# Aronszajn's intermediate Hamiltonians, which keep a few squares of a positive perturbation: one N–O π bond and two lone pairs of dinitrogen trioxide with its O1–N2–N3–O4 dihedral at 180°

Dinitrogen trioxide (N₂O₃, SMILES O=N[N+](=O)[O-], with its heavy atoms numbered from the left), with its O1–N2–N3–O4 dihedral at 180°. Bond lengths in Å: O1–N2 1.16. We keep 6 electrons in 4 localized RHF/6-31G orbitals, and freeze the other 32. Filled in the mean field: 1 = sp(N2), 2 = π(O1–N2), 3 = p(O5). Empty: 4 = π*(O1–N2). The exchange integrals (pq|pq) listed below are rounded up, to keep the repulsion positive.

H = Σ h_pq E_pq + ½ Σ (pq|rs) (E_pq E_rs − δ_qr E_ps), where E_pq = a†_p↑ a_q↑ + a†_p↓ a_q↓. It is defined by these rounded integrals, in units of 5 millihartree, with h_pq = h_qp and (pq|rs) = (qp|rs) = (rs|pq). Any others are zero.
h11 = −594, h22 = −527, h33 = −443, h44 = −483, h13 = −2, h24 = 51
(11|11) = 162, (11|22) = 93, (11|33) = 43, (11|44) = 111, (22|22) = 116, (22|33) = 45, (22|44) = 116, (33|33) = 148, (33|44) = 46, (44|44) = 124
(12|12) = 9, (13|13) = 1, (14|14) = 15, (24|24) = 40, (34|34) = 1
(11|13) = −2, (11|24) = −34, (22|13) = −1, (22|24) = 10, (33|13) = 2, (33|24) = −1, (44|13) = −1, (44|24) = −2
(12|14) = −11, (14|34) = 1

Proved bounds are rounded outwards, and the gaps between them come from the printed numbers. Means, estimates and other approximate numbers below are rounded one at a time, so a list of them can miss its exact total in the last digit, and one that shows as zero may just be small.

Let E be the lowest energy of 6 electrons in a singlet. The plan is to write H = B + V, where B's spectrum is known and V is positive, and then to keep just enough of V. We use the whole space to decide what to keep. But the proof needs V's action on only a few states, so it also works when there are infinitely many, provided that B has only finitely many levels, and no continuum, below E. Write n1 = E_11, T12 = E_12 + E_21 and so on.

## A trial state

H is small enough to diagonalize numerically, so we use the ground state and its energy to choose a short trial state, allowing up to nine configurations and 30 determinants in all. For an upper bound, mix these configurations, where |2↑2↓⟩ means a†_1↑ a†_1↓ a†_2↑ a†_3↑ a†_3↓ a†_4↓ acting on the vacuum, and so on:
φ1 = |2220⟩
φ2 = |2022⟩
φ3 = |0222⟩
φ4 = |2↑2↓⟩ − |2↓2↑⟩
The determinant |2220⟩ has the energy −2·594 − 2·527 − 2·443 + 162 + 116 + 148 + 4·93 + 4·43 + 4·45 − 2·9 − 2·1 = −1998. By the Slater–Condon rules, the lower triangle of ⟨φi|H + 1998|φj⟩ is
φ1: 0
φ2: 40, 158
φ3: 15, 9, 226
φ4: 4, −20, 22, 230
Take ψ = 100 φ1 − 24 φ2 − 5 φ3 − 3 φ4. Then ⟨ψ|H + 1998|ψ⟩ = −110732 and ⟨ψ|ψ⟩ = 10619, so E ≤ −1998 − 110732/10619 ≤ −2008.42.

## Choosing the solvable part

Taking V to be the whole repulsion would leave a lowest energy of about −3208, which is far too low. So put only the repulsion of the density's fluctuation into V. That is ½ Σ (pq|rs) δE_pq δE_rs, with each δE measured from its mean in φ1, and an exact Cholesky factorization shows that it is a sum of squares. What it leaves of H is
−1576 − 91.5 n1 − 101.5 n2 − 46 n3 − 27 n4 − 4.5 T13 + 2.5 T24
Squaring a_p ± a_q and its adjoint bounds each ±T_pq by n_p + n_q, by 4 − n_p − n_q, and so by 2. Use the first if φ1 has fewer than two electrons in p and q, the second if it has more, and otherwise 2. Putting those squares into V too leaves
B = −1599 − 87 n1 − 101.5 n2 − 41.5 n3 − 27 n4

From here on, measure energies from −1998, so that the upper bound from ψ is −10.42. With the occupations written in a row, the lowest of B's 10 singlet levels are
−61 for 2220, −46.5 for 2211, −32 for 2202, −1 for 1221, 13.5 for 2121, 13.5 for 1212
Each square that we keep will have rank one, so adding it to B can lift only one level past a given energy. So a tight bound needs a square for each level of B below E. If no level lies between E and the energy of ψ, that is three squares.

## Keeping one square

Since V = H − B is positive, the Cauchy–Schwarz inequality gives V ≥ V|ψ⟩⟨ψ|V/⟨ψ|V|ψ⟩. More generally, for several states u,
V ≥ Σ V|u_j⟩ (S⁻¹)_jk ⟨u_k|V, with S_jk = ⟨u_j|V|u_k⟩,
because the difference is (1 − R)† V (1 − R), for R = Σ |u_j⟩ (S⁻¹)_jk ⟨u_k|V. Call B plus the right-hand side H′. It acts on each u just as H does, so it is best to start with a good trial state.
For the normalized ψ, V has a mean of about 42.1, and Vψ has a length of about 54.2, with 82% of its weight on 2220 and 17% on 2022, leaving out any smaller parts.

The lowest levels of H′ are now about −46.50, −32.02 and −10.44. In its lowest state, the part of V that has been left out has a mean of about 129.50.

## The second square

Let w be the lowest state of H′, normalized, and V′ the part of V that is left out. Adding a state χ to the u raises the energy of w by ⟨χ|V′|w⟩²/⟨χ|V′|χ⟩, but the lowest level can't rise past the present second one. For each new square, we evaluate that formula for every configuration of up to six determinants that the u don't already span. The leading candidates are those in the top three, either by that formula or by their weight in w. Here are the leading candidates out of 10 configurations, with computed values.

|2220⟩: weight 0.000 in w, raises its energy by 0.00, new lowest level −46.50
|22↑↓⟩ − |22↓↑⟩: weight 1.000 in w, raises its energy by 129.50, new lowest level −32.02
|2202⟩: weight 0.000 in w, raises its energy by 0.00, new lowest level −46.50
|2↑↓2⟩ − |2↓↑2⟩: weight 0.000 in w, raises its energy by 0.01, new lowest level −46.50
|↑22↓⟩ − |↓22↑⟩: weight 0.000 in w, raises its energy by 0.51, new lowest level −46.35

Take χ1 = |22↑↓⟩ − |22↓↑⟩. For the normalized χ1, V has a mean of about 129.5, and Vχ1 has a length of about 129.7, with 99.7% of its weight on 2211, leaving out any smaller parts.

The lowest levels of H′ are now about −32.02, −10.44 and −1.20. In its lowest state, the part of V that has been left out has a mean of about 375.30.

## The third square

|2220⟩: weight 0.002 in w, raises its energy by 0.01, new lowest level −32.02
|2202⟩: weight 0.998 in w, raises its energy by 375.30, new lowest level −10.47
|2022⟩: weight 0.000 in w, raises its energy by 0.01, new lowest level −32.02
|↑2↓2⟩ − |↓2↑2⟩: weight 0.000 in w, raises its energy by 1.02, new lowest level −31.80

Take χ2 = |2202⟩. For the normalized χ2, V has a mean of about 376.0, and Vχ2 has a length of about 376.2, with 99.9% of its weight on 2202, leaving out any smaller parts.

The lowest levels of H′ are now about −10.47, −1.20 and 13.46. In its lowest state, the part of V that has been left out has a mean of about 0.29.
The lowest level is now within about 12% of the upper bound, which is our rule for stopping.

## Proving the bound

Completing squares in two different orders shows that the number of levels of H′ below L is the number of levels of B below L, less the number of negative eigenvalues of the Weinstein–Aronszajn matrix
W_jk = S_jk + ⟨u_j|V (B − L)⁻¹ V|u_k⟩.
Take L = −10.48, which has three levels of B below it. With the states as written, and not normalized, the lower triangle of W is about
ψ: −473
χ1: 0, −662
χ2: −1603, 0, −6187
Gaussian elimination in exact arithmetic, on the unrounded matrix, gives pivots of about −473, −662 and −751, of which three are negative. So H′ has no level below L, and E ≥ −1998 − 10.48 = −2008.48.

## Result

So −2008.48 ≤ E ≤ −2008.42 is proved for this Hamiltonian. The window is 0.06 wide (about 0.30 millihartree), against the 10.42 by which the upper bound lies below the mean-field determinant. Diagonalizing in floating point gives E ≈ −2008.44, which isn't part of the proof.

# The same method for one N–O π bond and two lone pairs of dinitrogen trioxide with its O1–N2–N3–O4 dihedral at 120°

Dinitrogen trioxide (N₂O₃, SMILES O=N[N+](=O)[O-], with its heavy atoms numbered from the left), turned about its N2–N3 bond so that the dihedral O1–N2–N3–O4 is 120° (from 180°). Bond lengths in Å: O1–N2 1.16. We keep 6 electrons in 4 localized RHF/6-31G orbitals, and freeze the other 32. Filled in the mean field: 1 = sp(N2), 2 = π(O1–N2), 3 = p(O5). Empty: 4 = π*(O1–N2). The exchange integrals (pq|pq) listed below are rounded up, to keep the repulsion positive.

H = Σ h_pq E_pq + ½ Σ (pq|rs) (E_pq E_rs − δ_qr E_ps), where E_pq = a†_p↑ a_q↑ + a†_p↓ a_q↓. It is defined by these rounded integrals, in units of 5 millihartree, with h_pq = h_qp and (pq|rs) = (qp|rs) = (rs|pq). Any others are zero.
h11 = −596, h22 = −523, h33 = −442, h44 = −481, h12 = 3, h13 = −1, h14 = −3, h23 = −3, h24 = 55, h34 = 3
(11|11) = 162, (11|22) = 93, (11|33) = 44, (11|44) = 111, (22|22) = 116, (22|33) = 43, (22|44) = 116, (33|33) = 149, (33|44) = 44, (44|44) = 124
(12|12) = 9, (13|13) = 1, (14|14) = 15, (23|23) = 1, (24|24) = 40, (34|34) = 1
(11|13) = −2, (11|24) = −34, (11|34) = −2, (22|13) = −1, (22|23) = −1, (22|24) = 10, (22|34) = −2, (33|12) = −1, (33|13) = 2, (33|14) = 2, (33|23) = −1, (33|24) = −3, (33|34) = 4, (44|13) = −1, (44|24) = −2, (44|34) = −2
(12|14) = −11, (23|24) = −1

Let E be the lowest energy of 6 electrons in a singlet.

## A trial state

H is small enough to diagonalize numerically, so we use the ground state and its energy to choose a short trial state, allowing up to nine configurations and 30 determinants in all. For an upper bound, mix these configurations, where |2↑2↓⟩ means a†_1↑ a†_1↓ a†_2↑ a†_3↑ a†_3↓ a†_4↓ acting on the vacuum, and so on:
φ1 = |2220⟩
φ2 = |2022⟩
φ3 = |0222⟩
φ4 = |2↑2↓⟩ − |2↓2↑⟩
The determinant |2220⟩ has the energy −2·596 − 2·523 − 2·442 + 162 + 116 + 149 + 4·93 + 4·44 + 4·43 − 2·9 − 2·1 − 2·1 = −1997. By the Slater–Condon rules, the lower triangle of ⟨φi|H + 1997|φj⟩ is
φ1: 0
φ2: 40, 156
φ3: 15, 9, 222
φ4: 4, −20, 22, 228
Take ψ = 100 φ1 − 24 φ2 − 5 φ3 − 3 φ4. Then ⟨ψ|H + 1997|ψ⟩ = −112002 and ⟨ψ|ψ⟩ = 10619, so E ≤ −1997 − 112002/10619 ≤ −2007.54.

## Choosing the solvable part

Taking V to be the whole repulsion would leave a lowest energy of about −3201, which is far too low. So put only the repulsion of the density's fluctuation into V. That is ½ Σ (pq|rs) δE_pq δE_rs, with each δE measured from its mean in φ1, and an exact Cholesky factorization shows that it is a sum of squares. What it leaves of H is
−1574 − 91.5 n1 − 102 n2 − 46 n3 − 29 n4 + T12 − 3 T13 + T14 − 6 T23 + 2.5 T24 + 2.5 T34
Squaring a_p ± a_q and its adjoint bounds each ±T_pq by n_p + n_q, by 4 − n_p − n_q, and so by 2. Use the first if φ1 has fewer than two electrons in p and q, the second if it has more, and otherwise 2. Putting those squares into V too leaves
B = −1626 − 87.5 n1 − 95 n2 − 37 n3 − 29 n4

From here on, measure energies from −1997, so that the upper bound from ψ is −10.54. With the occupations written in a row, the lowest of B's 10 singlet levels are
−68 for 2220, −60 for 2211, −52 for 2202, −9.5 for 1221, −2 for 2121, −1.5 for 1212
Each square that we keep will have rank one, so adding it to B can lift only one level past a given energy. So a tight bound needs a square for each level of B below E. If no level lies between E and the energy of ψ, that is three squares.

## Keeping one square

For the normalized ψ, V has a mean of about 49.9, and Vψ has a length of about 58.7, with 91% of its weight on 2220 and 8.9% on 2022, leaving out any smaller parts.

The lowest levels of H′ are now about −60.00, −52.00 and −11.52. In its lowest state, the part of V that has been left out has a mean of about 143.99.

## The second square

Here are the leading candidates out of 10 configurations, with computed values.

|2220⟩: weight 0.000 in w, raises its energy by 0.08, new lowest level −59.96
|22↑↓⟩ − |22↓↑⟩: weight 1.000 in w, raises its energy by 143.99, new lowest level −52.03
|2202⟩: weight 0.000 in w, raises its energy by 0.18, new lowest level −60.00
|2↑2↓⟩ − |2↓2↑⟩: weight 0.000 in w, raises its energy by 0.22, new lowest level −59.93
|2022⟩: weight 0.000 in w, raises its energy by 0.04, new lowest level −59.98

Take χ1 = |22↑↓⟩ − |22↓↑⟩. For the normalized χ1, V has a mean of about 144.0, and Vχ1 has a length of about 144.4, with 99% of its weight on 2211, leaving out any smaller parts.

The lowest levels of H′ are now about −52.03, −11.57 and −8.63. In its lowest state, the part of V that has been left out has a mean of about 400.82.

## The third square

|2220⟩: weight 0.000 in w, raises its energy by 0.01, new lowest level −52.03
|2202⟩: weight 0.996 in w, raises its energy by 400.82, new lowest level −11.57
|2↑↓2⟩ − |2↓↑2⟩: weight 0.000 in w, raises its energy by 0.21, new lowest level −51.98
|2022⟩: weight 0.000 in w, raises its energy by 0.00, new lowest level −52.03
|↑2↓2⟩ − |↓2↑2⟩: weight 0.000 in w, raises its energy by 0.54, new lowest level −51.91

Take χ2 = |2202⟩. For the normalized χ2, V has a mean of about 403.0, and Vχ2 has a length of about 403.3, with 99.9% of its weight on 2202, leaving out any smaller parts.

The lowest levels of H′ are now about −11.57, −8.64 and −2.08. In its lowest state, the part of V that has been left out has a mean of about 32.38.
The lowest level is now within about 12% of the upper bound, which is our rule for stopping.

## Proving the bound

Take L = −11.58, which has three levels of B below it. With the states as written, and not normalized, the lower triangle of W is about
ψ: −901
χ1: 608, −550
χ2: −785, 143, −3605
Gaussian elimination in exact arithmetic, on the unrounded matrix, gives pivots of about −901, −141 and −1865, of which three are negative. So H′ has no level below L, and E ≥ −1997 − 11.58 = −2008.58.

## Result

So −2008.58 ≤ E ≤ −2007.54 is proved for this Hamiltonian. The window is 1.04 wide (about 5.2 millihartree), against the 10.54 by which the upper bound lies below the mean-field determinant. Diagonalizing in floating point gives E ≈ −2007.58, which isn't part of the proof.

# The same method for one N–O π bond and two lone pairs of dinitrogen trioxide with its O1–N2–N3–O4 dihedral at 0°

Dinitrogen trioxide (N₂O₃, SMILES O=N[N+](=O)[O-], with its heavy atoms numbered from the left), turned about its N2–N3 bond so that the dihedral O1–N2–N3–O4 is 0° (from 180°). Bond lengths in Å: O1–N2 1.16. We keep 6 electrons in 4 localized RHF/6-31G orbitals, and freeze the other 32. Filled in the mean field: 1 = sp(N2), 2 = π(O1–N2), 3 = p(O5). Empty: 4 = π*(O1–N2). The exchange integrals (pq|pq) listed below are rounded up, to keep the repulsion positive.

H = Σ h_pq E_pq + ½ Σ (pq|rs) (E_pq E_rs − δ_qr E_ps), where E_pq = a†_p↑ a_q↑ + a†_p↓ a_q↓. It is defined by these rounded integrals, in units of 5 millihartree, with h_pq = h_qp and (pq|rs) = (qp|rs) = (rs|pq). Any others are zero.
h11 = −604, h22 = −513, h33 = −442, h44 = −475, h13 = 1, h24 = 62
(11|11) = 162, (11|22) = 93, (11|33) = 48, (11|44) = 111, (22|22) = 115, (22|33) = 38, (22|44) = 116, (33|33) = 150, (33|44) = 41, (44|44) = 124
(12|12) = 9, (13|13) = 1, (14|14) = 15, (24|24) = 40, (34|34) = 1
(11|13) = −1, (11|24) = −34, (22|24) = 9, (33|13) = 2, (33|24) = −7, (44|24) = −2
(12|14) = −11, (14|34) = 1

Let E be the lowest energy of 6 electrons in a singlet.

## A trial state

H is small enough to diagonalize numerically, so we use the ground state and its energy to choose a short trial state, allowing up to nine configurations and 30 determinants in all. For an upper bound, mix these configurations, where |2↑2↓⟩ means a†_1↑ a†_1↓ a†_2↑ a†_3↑ a†_3↓ a†_4↓ acting on the vacuum, and so on:
φ1 = |2220⟩
φ2 = |2022⟩
φ3 = |0222⟩
φ4 = |2↑2↓⟩ − |2↓2↑⟩
The determinant |2220⟩ has the energy −2·604 − 2·513 − 2·442 + 162 + 115 + 150 + 4·93 + 4·48 + 4·38 − 2·9 − 2·1 = −1995. By the Slater–Condon rules, the lower triangle of ⟨φi|H + 1995|φj⟩ is
φ1: 0
φ2: 40, 155
φ3: 15, 9, 222
φ4: 0, −22, 22, 228
Take ψ = 50 φ1 − 12 φ2 − 3 φ3 − φ4. Then ⟨ψ|H + 1995|ψ⟩ = −27702 and ⟨ψ|ψ⟩ = 2655, so E ≤ −1995 − 27702/2655 ≤ −2005.43.

## Choosing the solvable part

Taking V to be the whole repulsion would leave a lowest energy of about −3210, which is far too low. So put only the repulsion of the density's fluctuation into V. That is ½ Σ (pq|rs) δE_pq δE_rs, with each δE measured from its mean in φ1, and an exact Cholesky factorization shows that it is a sum of squares. What it leaves of H is
−1570 − 91.5 n1 − 103 n2 − 46 n3 − 29 n4 + 2 T13
Squaring a_p ± a_q and its adjoint bounds each ±T_pq by n_p + n_q, by 4 − n_p − n_q, and so by 2. Use the first if φ1 has fewer than two electrons in p and q, the second if it has more, and otherwise 2. Putting those squares into V too leaves
B = −1578 − 89.5 n1 − 103 n2 − 44 n3 − 29 n4

From here on, measure energies from −1995, so that the upper bound from ψ is −10.43. With the occupations written in a row, the lowest of B's 10 singlet levels are
−56 for 2220, −41 for 2211, −26 for 2202, 4.5 for 1221, 18 for 2121, 19.5 for 1212
Each square that we keep will have rank one, so adding it to B can lift only one level past a given energy. So a tight bound needs a square for each level of B below E. If no level lies between E and the energy of ψ, that is three squares.

## Keeping one square

For the normalized ψ, V has a mean of about 37.1, and Vψ has a length of about 50.4, with 77% of its weight on 2220 and 23% on 2022, leaving out any smaller parts.

The lowest levels of H′ are now about −41.00, −26.04 and −10.51. In its lowest state, the part of V that has been left out has a mean of about 128.00.

## The second square

Here are the leading candidates out of 10 configurations, with computed values.

|2220⟩: weight 0.000 in w, raises its energy by 0.00, new lowest level −41.00
|22↑↓⟩ − |22↓↑⟩: weight 1.000 in w, raises its energy by 128.00, new lowest level −26.04
|2202⟩: weight 0.000 in w, raises its energy by 0.00, new lowest level −41.00
|2↑↓2⟩ − |2↓↑2⟩: weight 0.000 in w, raises its energy by 0.19, new lowest level −40.93

Take χ1 = |22↑↓⟩ − |22↓↑⟩. For the normalized χ1, V has a mean of about 128.0, and Vχ1 has a length of about 128.1, with 99.8% of its weight on 2211, leaving out any smaller parts.

The lowest levels of H′ are now about −26.04, −10.51 and 4.50. In its lowest state, the part of V that has been left out has a mean of about 388.63.

## The third square

|2220⟩: weight 0.003 in w, raises its energy by 0.01, new lowest level −26.03
|2202⟩: weight 0.997 in w, raises its energy by 388.62, new lowest level −10.56
|2022⟩: weight 0.000 in w, raises its energy by 0.02, new lowest level −26.03
|↑2↓2⟩ − |↓2↑2⟩: weight 0.000 in w, raises its energy by 0.02, new lowest level −26.03

Take χ2 = |2202⟩. For the normalized χ2, V has a mean of about 390.0, and Vχ2 has a length of about 390.0, with 99.997% of its weight on 2202, leaving out any smaller parts.

The lowest levels of H′ are now about −10.56, 4.50 and 18.00. In its lowest state, the part of V that has been left out has a mean of about 0.57.
The lowest level is now within about 12% of the upper bound, which is our rule for stopping.

## Proving the bound

Take L = −10.57, which has three levels of B below it. With the states as written, and not normalized, the lower triangle of W is about
ψ: −170
χ1: 0, −820
χ2: −1185, 0, −9467
Gaussian elimination in exact arithmetic, on the unrounded matrix, gives pivots of about −170, −820 and −1196, of which three are negative. So H′ has no level below L, and E ≥ −1995 − 10.57 = −2005.57.

## Result

So −2005.57 ≤ E ≤ −2005.43 is proved for this Hamiltonian. The window is 0.14 wide (about 0.70 millihartree), against the 10.43 by which the upper bound lies below the mean-field determinant. Diagonalizing in floating point gives E ≈ −2005.46, which isn't part of the proof.

# The same method for 6 electrons in 5 orbitals of aniline with its C6–H13 bond stretched to 1.75 Å

Aniline (C₆H₇N, SMILES Nc1ccccc1, with its heavy atoms numbered from the left), with its C6–H13 bond stretched from 1.08 to 1.75 Å. Bond lengths in Å: C4–C5, C6–C7 1.38; C5–C6 1.39. We keep 6 electrons in 5 localized RHF/6-31G orbitals, and freeze the other 44. Filled in the mean field: 1 = σ(C5–C6), 2 = sp(N), 3 = π(C4–C5–C6). Empty: 4 = π*(C5–C6–C7), 5 = σ*(C5–C6). The exchange integrals (pq|pq) listed below are rounded up, to keep the repulsion positive.

H = Σ h_pq E_pq + ½ Σ (pq|rs) (E_pq E_rs − δ_qr E_ps), where E_pq = a†_p↑ a_q↑ + a†_p↓ a_q↓. It is defined by these rounded integrals, in units of 10 millihartree, with h_pq = h_qp and (pq|rs) = (qp|rs) = (rs|pq). Any others are zero.
h11 = −270, h22 = −166, h33 = −191, h44 = −155, h55 = −150, h15 = −5, h23 = −1, h24 = 2, h34 = −2
(11|11) = 74, (11|22) = 14, (11|33) = 44, (11|44) = 46, (11|55) = 67, (22|22) = 65, (22|33) = 14, (22|44) = 16, (22|55) = 14, (33|33) = 40, (33|44) = 35, (33|55) = 44, (44|44) = 44, (44|55) = 46, (55|55) = 67
(13|13) = 5, (14|14) = 3, (15|15) = 15, (23|23) = 1, (24|24) = 1, (34|34) = 7, (35|35) = 2, (45|45) = 4
(11|15) = −1, (11|23) = −1, (11|24) = −1, (11|34) = −1, (22|24) = 1, (22|34) = −1, (33|15) = 4, (33|23) = −1, (33|24) = −1, (33|34) = 4, (44|15) = −5, (44|34) = −4, (55|23) = −1, (55|24) = −1
(13|14) = −1, (13|35) = 1, (13|45) = 3, (14|35) = 2, (14|45) = −1, (15|23) = −1, (15|34) = 8, (23|34) = −1

Let E be the lowest energy of 6 electrons in a singlet.

## A trial state

H is small enough to diagonalize numerically, so we use the ground state and its energy to choose a short trial state, allowing up to nine configurations and 30 determinants in all. For an upper bound, mix these configurations, where |↑202↓⟩ means a†_1↑ a†_2↑ a†_2↓ a†_4↑ a†_4↓ a†_5↓ acting on the vacuum, and so on:
φ1 = |22200⟩
φ2 = |↑2↑↓↓⟩ − 2|↑2↓↑↓⟩ + |↑2↓↓↑⟩ + |↓2↑↑↓⟩ − 2|↓2↑↓↑⟩ + |↓2↓↑↑⟩
φ3 = |02202⟩
φ4 = |22020⟩
φ5 = |02220⟩
φ6 = |↑202↓⟩ − |↓202↑⟩
φ7 = |22002⟩
φ8 = |02022⟩
φ9 = |↑220↓⟩ − |↓220↑⟩
The determinant |22200⟩ has the energy −2·270 − 2·166 − 2·191 + 74 + 65 + 40 + 4·14 + 4·44 + 4·14 − 2·5 − 2·1 = −799. By the Slater–Condon rules, the lower triangle of ⟨φi|H + 799|φj⟩ is
φ1: 0
φ2: 48, 2070
φ3: 15, 30, 239
φ4: 7, 30, 0, 96
φ5: 3, −18, 4, 5, 166
φ6: 0, −54, 0, −30, 2, 446
φ7: 2, −18, 5, 4, 0, 2, 183
φ8: 0, 48, 7, 15, 2, −28, 3, 327
φ9: 2, 0, 4, 0, −2, 14, −2, 0, 262
Take ψ = 500 φ1 − 11 φ2 − 30 φ3 − 33 φ4 − 8 φ5 − 3 φ6 − 5 φ7 + 4 φ8 − 3 φ9. Then ⟨ψ|H + 799|ψ⟩ = −626243 and ⟨ψ|ψ⟩ = 253582, so E ≤ −799 − 626243/253582 ≤ −801.46.

## Choosing the solvable part

Taking V to be the whole repulsion would leave a lowest energy of about −1255, which is far too low. So put only the repulsion of the density's fluctuation into V. That is ½ Σ (pq|rs) δE_pq δE_rs, with each δE measured from its mean in φ1, and an exact Cholesky factorization shows that it is a sum of squares. What it leaves of H is
−646 − 54.5 n1 − 13.5 n2 − 22.5 n3 + 9.5 n4 + 56 n5 + 1.5 T15 − 4.5 T23 + 2.5 T34
Squaring a_p ± a_q and its adjoint bounds each ±T_pq by n_p + n_q, by 4 − n_p − n_q, and so by 2. Use the first if φ1 has fewer than two electrons in p and q, the second if it has more, and otherwise 2. Putting those squares into V too leaves
B = −672 − 54.5 n1 − 9 n2 − 18 n3 + 9.5 n4 + 56 n5

From here on, measure energies from −799, so that the upper bound from ψ is −2.46. With the occupations written in a row, the lowest of B's 50 singlet levels are
−36 for 22200, −17.5 for 21210, −8.5 for 22110, 1 for 20220, 10 for 21120, 19 for 22020
Each square that we keep will have rank one, so adding it to B can lift only one level past a given energy. So a tight bound needs a square for each level of B below E. If no level lies between E and the energy of ψ, that is three squares.

## Keeping one square

For the normalized ψ, V has a mean of about 31.6, and Vψ has a length of about 36.1, with 85% of its weight on 22200, 9.2% on 02202 and 4.8% on 12111, leaving out any smaller parts.

The lowest levels of H′ are now about −17.50, −8.50 and −2.74. In its lowest state, the part of V that has been left out has a mean of about 77.49.

## The second square

Here are the leading candidates out of 50 configurations, with computed values.

|22200⟩: weight 0.000 in w, raises its energy by 0.04, new lowest level −17.48
|2↑2↓0⟩ − |2↓2↑0⟩: weight 1.000 in w, raises its energy by 77.49, new lowest level −8.53
2|↑↑↓2↓⟩ − |↑↓↑2↓⟩ − |↑↓↓2↑⟩ − |↓↑↑2↓⟩ − |↓↑↓2↑⟩ + 2|↓↓↑2↑⟩: weight 0.000 in w, raises its energy by 0.86, new lowest level −17.05
|02202⟩: weight 0.000 in w, raises its energy by 0.00, new lowest level −17.50
|0↑2↓2⟩ − |0↓2↑2⟩: weight 0.000 in w, raises its energy by 2.38, new lowest level −15.85

Take χ1 = |2↑2↓0⟩ − |2↓2↑0⟩. For the normalized χ1, V has a mean of about 77.5, and Vχ1 has a length of about 80.0, with 94% of its weight on 21210, 3.5% on 01212 and 1.6% on 11121, leaving out any smaller parts.

The lowest levels of H′ are now about −8.53, −2.74 and 1.24. In its lowest state, the part of V that has been left out has a mean of about 56.07.

## The third square

|22200⟩: weight 0.000 in w, raises its energy by 1.74, new lowest level −7.84
|22↑↓0⟩ − |22↓↑0⟩: weight 0.996 in w, raises its energy by 56.06, new lowest level −2.74
|20220⟩: weight 0.000 in w, raises its energy by 0.00, new lowest level −8.53
|↑220↓⟩ − |↓220↑⟩: weight 0.000 in w, raises its energy by 2.98, new lowest level −6.79
|02↑↓2⟩ − |02↓↑2⟩: weight 0.000 in w, raises its energy by 3.18, new lowest level −6.25

Take χ2 = |22↑↓0⟩ − |22↓↑0⟩. For the normalized χ2, V has a mean of about 56.5, and Vχ2 has a length of about 63.8, with 78% of its weight on 22110, 5.5% on 02112, 4.8% on 12021 and 4.1% on 12201, leaving out any smaller parts.

The lowest levels of H′ are now about −2.74, 1.24 and 9.82. In its lowest state, the part of V that has been left out has a mean of about 11.01.
The lowest level is now within about 12% of the upper bound, which is our rule for stopping.

## Proving the bound

Take L = −2.75, which has three levels of B below it. With the states as written, and not normalized, the lower triangle of W is about
ψ: −3357
χ1: 548, −657
χ2: 563, −116, −973
Gaussian elimination in exact arithmetic, on the unrounded matrix, gives pivots of about −3357, −567 and −877, of which three are negative. So H′ has no level below L, and E ≥ −799 − 2.75 = −801.75.

## Result

So −801.75 ≤ E ≤ −801.46 is proved for this Hamiltonian. The window is 0.29 wide (about 2.9 millihartree), against the 2.46 by which the upper bound lies below the mean-field determinant. Diagonalizing in floating point gives E ≈ −801.50, which isn't part of the proof.